Whole electrons as constraints: TeH⁻ as its bond stretches, (6e, 6o)

The bond length is set to r = 1.68, 3.4, 4.2 and 5.4 Å. At each point H is the Coulomb Hamiltonian of 6 electrons in the 6 active orbitals of a ¹A₁ CASSCF/def2-SVP (core potential on Te) solution, with 10 inner orbitals (5 a₁, 1 a₂, 2 b₁, 2 b₂) kept full. This finite model is defined by its integrals in double precision, and its lower bounds say nothing about the continuum.

The active orbitals are rotated to diagonalize their Löwdin population on one side of the bond, A (Te), assigned to A if that exceeds ½, and made natural within each side. At 5.4 Å, A has orbitals 1, 2, 3, 4 and 5 of these (C2v labels), where outer means beyond the valence shells:
1 (b₁): Te 5pπ
2 (b₂): Te 5pπ
3 (a₁): Te 5pσ
4 (a₁): outer Te dδ
5 (a₂): outer Te dδ
6 (a₁): H 1sσ

E(r) is H's lowest singlet eigenvalue, in millihartree (mEh) from −267.637 hartree, and the stretching energy is E(5.4 Å) − E(1.68 Å). Do the density-matrix lower bounds share out fractions of an electron, and what does it buy to forbid that?

Energy bounds are rounded outwards (lower ones down, upper ones up). The gaps and percentages that follow come from the printed numbers.

⟨H⟩ is linear in the one- and two-electron density matrices (the moments), so its minimum under conditions that every state obeys is a lower bound, here certified in interval arithmetic. The minimizing moments are called the optimum. With annihilators a, occupations n = a†a and their total N, ⟨B†B⟩ ≥ 0 for any linear combination B of monomials aa (D), a†a† (Q) or a†a (G). For aaa (T1) or a†aa (T2), the three-electron terms cancel in ⟨B†B + BB†⟩ ≥ 0. The moments are spin-invariant, and obey the sum rules ⟨X(N − 6)⟩ = ⟨XS_z⟩ = 0 for X = 1 or a†a.

A count K, meaning a sum of occupations with integer coefficients, has integer eigenvalues, so ⟨(K − j)(K − j − 1)⟩ ≥ 0 for every whole j. This cut is linear in the moments. It says that if ⟨K⟩ has the fractional part f, then K's variance is at least f(1 − f), where G only asks for 0.

Full CI gives a numerically exact trial state Ψ, and a stretching energy of 99.385 mEh. Each lower bound below is followed by its gap to the trial energy, as a share of that. N_A counts the active electrons on A, and is listed by its mean and variance (rounded and uncertified).
r | E ≤ | N_A in Ψ | E ≥ by DQG | its N_A | E ≥ by DQG+T1+T2 | its N_A
1.68 Å | −0.404 | 4.941, 0.367 | −3.33 (2.9%) | 4.943, 0.367 | −0.446 (0.042%) | 4.942, 0.367
3.4 Å | 90.395 | 4.944, 0.067 | 88.930 (1.5%) | 4.943, 0.067 | 90.375 (0.020%) | 4.944, 0.067
4.2 Å | 97.594 | 4.989, 0.012 | 96.022 (1.6%) | 4.989, 0.013 | 97.580 (0.014%) | 4.989, 0.012
5.4 Å | 98.981 | 5.000, 0.001 | 97.404 (1.6%) | 4.999, 0.001 | 98.962 (0.019%) | 5.000, 0.001
At 5.4 Å neither optimum clearly breaks the cut for N_A, but other counts can still be too sharp.

At 5.4 Å, Ψ has the leading weights |221001⟩ 0.986, |111111⟩ 0.0058, |201201⟩ 0.0019, |021201⟩ 0.0019 (digits are occupations), and the mean occupations 1.99, 1.99, 1.00, 0.01, 0.01, 1.00. The DQG optimum has 1.96, 1.96, 1.04, 0.01, 0.01, 1.00. A search over coefficients 0 and ±1 now adds, at first one at a time, cuts that are violated by over 0.001 (n with no arrow counts both spins). Each line describes the optimum under the cuts above it, only the first few are shown, and a sum marked ≈ was taken before rounding. From DQG, each line's cut is the best of up to six tried.

From DQG, where E ≥ 97.404:
K = n₃↑ + n₆↑ − n₃↓ has the mean 0.500 and the variance 0.237, below 0.500×0.500 = 0.250 (in Ψ, 0.500 and 0.250). Imposing ⟨K(K − 1)⟩ ≥ 0 gives E ≥ 97.901, with 32% of the gap closed.
K = n₄↑ + n₆↓ − n₄↓ has the mean 0.5003 and the variance 0.2489, below 0.5003×0.4997 = 0.2500 (in Ψ, 0.5002 and 0.2557). Imposing ⟨K(K − 1)⟩ ≥ 0 gains next to nothing.

At 3.4 Å, the orbitals are 1 [Te 5pπ, b₁], 2 [Te 5pπ, b₂], 3 [Te 5pσ, a₁], 4 [outer Te dδ, a₁], 5 [outer Te dδ, a₂] and 6 [H 1sσ, a₁], with the first 5 on A. Ψ has the leading weights |221001⟩ 0.917, |220002⟩ 0.062, |222000⟩ 0.0068, |111111⟩ 0.0054, and the mean occupations 1.99, 1.99, 0.94, 0.01, 0.01, 1.06. The DQG optimum has 1.97, 1.97, 0.97, 0.01, 0.01, 1.06.

From DQG, where E ≥ 88.930:
K = n₃↑ + n₆↑ − n₃↓ has the mean 0.528 and the variance 0.238, below 0.528×0.472 = 0.249 (in Ψ, 0.528 and 0.249). Imposing ⟨K(K − 1)⟩ ≥ 0 gives E ≥ 89.385, with 31% of the gap closed.

The lower bounds after up to 12 such cuts each, with the share of each gap that the cut for N_A alone closes, and that all of them close (– if the search found none violated by over 0.001 at the start, or there was no gap):
r | DQG and cuts | N_A alone | all cuts | DQG+T1+T2 and cuts | N_A alone | all cuts
1.68 Å | −2.91 (2.5%) | – | 14% | −0.446 (0.042%) | – | –
3.4 Å | 89.385 (1.0%) | – | 31% | 90.375 (0.020%) | – | –
4.2 Å | 96.512 (1.1%) | – | 31% | 97.580 (0.014%) | – | –
5.4 Å | 97.903 (1.1%) | – | 32% | 98.962 (0.019%) | – | –

At 5.4 Å, DQG with cuts (1.3 s, the whole search included) is still looser than DQG+T1+T2 without (0.6 s). In this orbital space the stretching energy is at least 97.404 − (−0.404) = 97.808 mEh by DQG, and at least 98.962 − (−0.404) = 99.366 by DQG+T1+T2.